Which solvable potential comes closest to the Gaussian-screened Coulomb potential in two dimensions?

In the continuum in two dimensions, H = −½∇² + V(r) in atomic units, with V(r) = −e^(−0.005r²)/r. With n radial nodes, bound the levels (n = 0, m = 0), (n = 1, m = 0), (n = 1, |m| = 1) and (n = 2, m = 0) by pointwise comparison with solvable potentials. Errors, in brackets, are relative to the binding energy.

Bounds are rounded outwards (lower ones down, upper ones up). Errors and the gap come from the printed numbers.

Let U be V plus the centrifugal term. If U − W ≥ c everywhere, min–max puts each level above c plus W's level, and U − W ≤ c puts it below. Each c is proved in interval arithmetic, for rounded parameters. Only some of the forms tried are listed. On each side the last is the best, leaving aside any that barely improves on a simpler one. Errors are measured from the middle of the node count's interval.

For n = 0, m = 0, U = −e^(−0.005r²)/r − 0.125/r², and a validated node count gives −1.99751 < E < −1.99750.
- The Coulomb form, W = ½[s(s − 1)/r² − b/r], has the level ½[−b²/(2n + 2s)²]. With s = 0.5 and b = 2: W = −0.125/r² − 1/r and U − W ≥ 0, tightest at r = 0 and ∞. Adding ½[−(2/1)²] ≈ −2.00000 gives E ≥ −2.0000 (0.12%).
- From below, the search found no gain from moving s away from 0.5 in the Coulomb form.
- Coulomb, with s = 0.5 and b = 2: W = −0.125/r² − 1/r and U − W ≤ 0.0452, tightest at r ≈ 16. Adding ½[−(2/1)²] ≈ −2.0000 gives E ≤ −1.954 (2.2%).
- From above, the search found no gain from moving s away from 0.5 in the Coulomb form.
The gap is 2.3%. This is how far the two best curves lie from U:
r | 0.054 | 0.17 | 0.42 | 0.84 | 1.5
probability inside r | 2% | 15% | 50% | 85% | 98%
Coulomb, below | 0.0003 | 0.0008 | 0.0021 | 0.0042 | 0.0075
Coulomb, above | 0.0449 | 0.0444 | 0.0431 | 0.0410 | 0.0377

For n = 1, m = 0, U = −e^(−0.005r²)/r − 0.125/r², and a validated node count gives −0.20578 < E < −0.20577.
- Coulomb, with s = 0.5 and b = 2: W = −0.125/r² − 1/r and U − W ≥ 0, tightest at r = 0 and ∞. Adding ½[−(2/3)²] ≈ −0.2222 gives E ≥ −0.223 (8.4%).
- The Eckart form, W = ½[s(s − 1)α²/sinh²(αr) − bα coth(αr)], has the level ½[−b²/(2n + 2s)² − α²(n + s)²] if b > 2α(n + s)². With α = 0.022, s = 0.5 and b = 2.05: W = −0.0000605/sinh²(0.022r) − 0.02255 coth(0.022r) and U − W ≥ 0.02254, tightest at r ≈ 2.2 and ∞. Adding ½[−(2.05/3)² − 0.033²] ≈ −0.23402 gives E ≥ −0.2115 (2.8%).
- Coulomb, with s = 0.5 and b = 2: W = −0.125/r² − 1/r and U − W ≤ 0.0452, tightest at r ≈ 16. Adding ½[−(2/3)²] ≈ −0.2222 gives E ≤ −0.177 (14%).

For n = 1, |m| = 1, U = −e^(−0.005r²)/r + 0.375/r², and a validated node count gives −0.04643 < E < −0.04642.
- Kratzer, with s = 1.38 and b = 1.85: W = 0.2622/r² − 0.925/r and U − W ≥ 0, tightest at r ≈ 2.3 and ∞. Adding ½[−(1.85/4.76)²] ≈ −0.07553 gives E ≥ −0.0756 (63%).
- Eckart, with α = 0.048, s = 1.5 and b = 2.26: W = 0.000864/sinh²(0.048r) − 0.05424 coth(0.048r) and U − W ≥ 0.05409, tightest at r ≈ 5.1 and ∞. Adding ½[−(2.26/5)² − 0.12²] ≈ −0.10935 gives E ≥ −0.0553 (19%).
- Coulomb, with s = 1.5 and b = 2: W = 0.375/r² − 1/r and U − W ≤ 0.04513, tightest at r ≈ 16. Adding ½[−(2/5)²] ≈ −0.08000 gives E ≤ −0.0348 (25%).
- Kratzer, with s = 1.61 and b = 2.29: W = 0.49105/r² − 1.145/r and U − W ≤ 0.05441, tightest at r ≈ 14. Adding ½[−(2.29/5.22)²] ≈ −0.09623 gives E ≤ −0.0418 (10%).
- The trigonometric Rosen–Morse form, W = ½[s(s − 1)α²/sin²(αr) − bα cot(αr)], has the level ½[−b²/(2n + 2s)² + α²(n + s)²] inside a wall at π/α. With α = 0.075, s = 1.52 and b = 2.08: W = 0.002223/sin²(0.075r) − 0.078 cot(0.075r) and U − W ≤ 0.02228, tightest at r ≈ 1.1 and 8.9. Adding ½[0.189² − (2.08/5.04)²] ≈ −0.06730 gives E ≤ −0.0450 (3.1%).

For n = 2, m = 0, U = −e^(−0.005r²)/r − 0.125/r², and a validated node count gives −0.04509 < E < −0.04508.
- Eckart, with α = 0.047, s = 0.5 and b = 2.25: W = −0.000276125/sinh²(0.047r) − 0.052875 coth(0.047r) and U − W ≥ 0.05253, tightest at r ≈ 5.0 and ∞. Adding ½[−(2.25/5)² − 0.1175²] ≈ −0.10815 gives E ≥ −0.0557 (24%).
- Coulomb, with s = 0.5 and b = 2: W = −0.125/r² − 1/r and U − W ≤ 0.04513, tightest at r ≈ 16. Adding ½[−(2/5)²] ≈ −0.08000 gives E ≤ −0.0348 (23%).

By these comparisons, the step from (n = 1, |m| = 1) up to (n = 2, m = 0) is between −0.011 and 0.021, which leaves their order open.